Quantum Max Cut on a graph with 9 vertices and 15 edges, with weights

On 9 qubits, hᵢⱼ = (1 − SWAPᵢⱼ)/2 projects on a singlet. Bound the top eigenvalue λ of Σ w hᵢⱼ over the 15 edges:
w = 3 on 3–7, 5–6
w = 2 on 1–2, 1–8, 2–3, 2–5, 3–4, 4–5, 4–9, 6–8, 7–8, 8–9
w = 1 on 1–6, 6–7, 7–9

Bounds are rounded outwards (lower ones down, upper ones up). Percentages come from the printed bounds, and the share of λ that the matching achieves is rounded down.

Any state's score bounds λ from below. A maximum cut, {1,3,5,8,9} | {2,4,6,7}, misses 1–8, 6–7, 8–9, and scores 24/2 as a product state. Singlets on the matching 1–2, 3–7, 4–9, 5–6 leave 1/4 on the other edges, and score 10 + 19/4 = 14.75.

From above, a star of d edges has Σh ≤ (d+1)/2, so the positive parts of 2⟨h⟩ − 1 form a fractional matching. Its dual, yᵢ + yⱼ ≥ w with y = 3/2 on {1,3,5,6,7,9} and 1/2 on {2,4,8}, gives λ ≤ (29 + 10.5)/2 = 19.75.

Squares of Hermitian operators are nonnegative, and expand by h² = h and {hᵢⱼ, hᵢₖ} = (hᵢⱼ + hᵢₖ − hⱼₖ)/2. Images are under (1 9)(2 4)(3 5)(6 7).
  (9 − 6h₁₂ − 2h₁₆ − 5h₁₈)² = 81 − 51h₁₂ − 21h₁₆ − 45h₁₈ − 6h₂₆ − 15h₂₈ − 5h₆₈, weight 3, 2 images
  (3 − 2h₁₂ − (h₂₃ + h₂₅))² = 9 − 6h₁₂ − 3.5(h₂₃ + h₂₅) − (h₁₃ + h₁₅) − 0.5h₃₅, weight 29, 2 images
  (3 − (h₂₃ + h₃₄) − 2h₃₇)² = 9 − 3.5(h₂₃ + h₃₄) − 6h₃₇ − 0.5h₂₄ − (h₂₇ + h₄₇), weight 65, 2 images
  (8 − 2(h₁₆ + h₆₇) − 5h₅₆ − 4h₆₈)² = 64 − 17(h₁₆ + h₆₇) − 35h₅₆ − 30h₆₈ − 5(h₁₅ + h₅₇) − 2h₁₇ − 4(h₁₈ + h₇₈) − 10h₅₈, weight 3, 2 images
  (10 − 4(h₁₈ + h₈₉) − 5(h₆₈ + h₇₈))² = 100 − 36(h₁₈ + h₈₉) − 42.5(h₆₈ + h₇₈) − 10(h₁₆ + h₁₇ + h₆₉ + h₇₉) − 8h₁₉ − 12.5h₆₇, weight 5
The weighted sum is ≥ 0, with constant 2×3×81 + 2×29×9 + 2×65×9 + 2×3×64 + 5×100 = 3062. Dropping non-edges, each coefficient of −h should reach 165w:
  1–2, 4–9: 3×51 + 29×6 = 327, short by 3 each
  1–6, 7–9: 3×21 + 3×17 + 5×10 = 164, short by 1 each
  1–8, 8–9: 3×45 + 3×4 + 5×36 = 327, short by 3 each
  2–3, 4–5: 29×3.5 + 65×3.5 = 329, short by 1 each
  2–5, 3–4: 29×3.5 + 65×3.5 = 329, short by 1 each
  3–7, 5–6: 65×6 + 3×35 = 495
  6–7: 2×3×17 + 5×12.5 = 164.5, short by 0.5
  6–8, 7–8: 3×5 + 3×30 + 3×4 + 5×42.5 = 329.5, short by 0.5 each
Since h ≤ 1, λ ≤ (3062 + 19.5)/165 < 18.6758.

Diagonalization certifies 16.51603 ≤ λ ≤ 16.51604. Measured from the lower end, the stars are 20% off and these squares 13%. At level k of a hierarchy, a semidefinite program finds the best sum of squares of degree-k polynomials in Paulis or swaps:
  Pauli level 1 (20 moments): λ ≤ 23.0029, 39% off
  swap level 1 (218 moments): λ ≤ 17.1557, 3.9% off
  Pauli level 2 (218 moments, 0.1 s): λ ≤ 16.7817, 1.6% off
  swap level 1 plus products of two edges (795 moments, 1 s): λ ≤ 16.51604, <0.001% off

Uncertified ⟨h⟩ at swap level 1 (in brackets, the top eigenstate), for one edge of each symmetry class: 0.76 (0.71) on 1–2, 0.36 (0.43) on 1–6, 0.57 (0.68) on 1–8, 0.52 (0.44) on 2–3, 0.54 (0.49) on 2–5, 0.79 (0.90) on 3–7, 0.33 (0.20) on 6–7, 0.45 (0.19) on 6–8. The relaxation puts 12.299 on the 36 pairs within {1…9}, where a total spin ≥ 1/2 allows (9 − 1)(9 + 3)/8 = 12. That constraint alone gives 16.9922, closing 26% of the gap.

Total spin 9/2 scores 0. For each lower total spin S, the top eigenvalue, and its bound from swap level 1 with ⟨hS²⟩ = S(S+1)⟨h⟩ imposed:
  S = 7/2, irrep [8,1], dimension 9 − 1 = 8: 6; bound 6.079
  S = 5/2, irrep [7,2], dimension 36 − 9 = 27: 11.185; bound 11.472
  S = 3/2, irrep [6,3], dimension 84 − 36 = 48: 14.777; bound 15.162
  S = 1/2, irrep [5,4], dimension 126 − 84 = 42: 16.516; bound 16.947
Only S = 1/2 has a bound reaching λ.

By the printed squares alone, the matching achieves 14.75/18.6758 ≥ 78.9% of λ.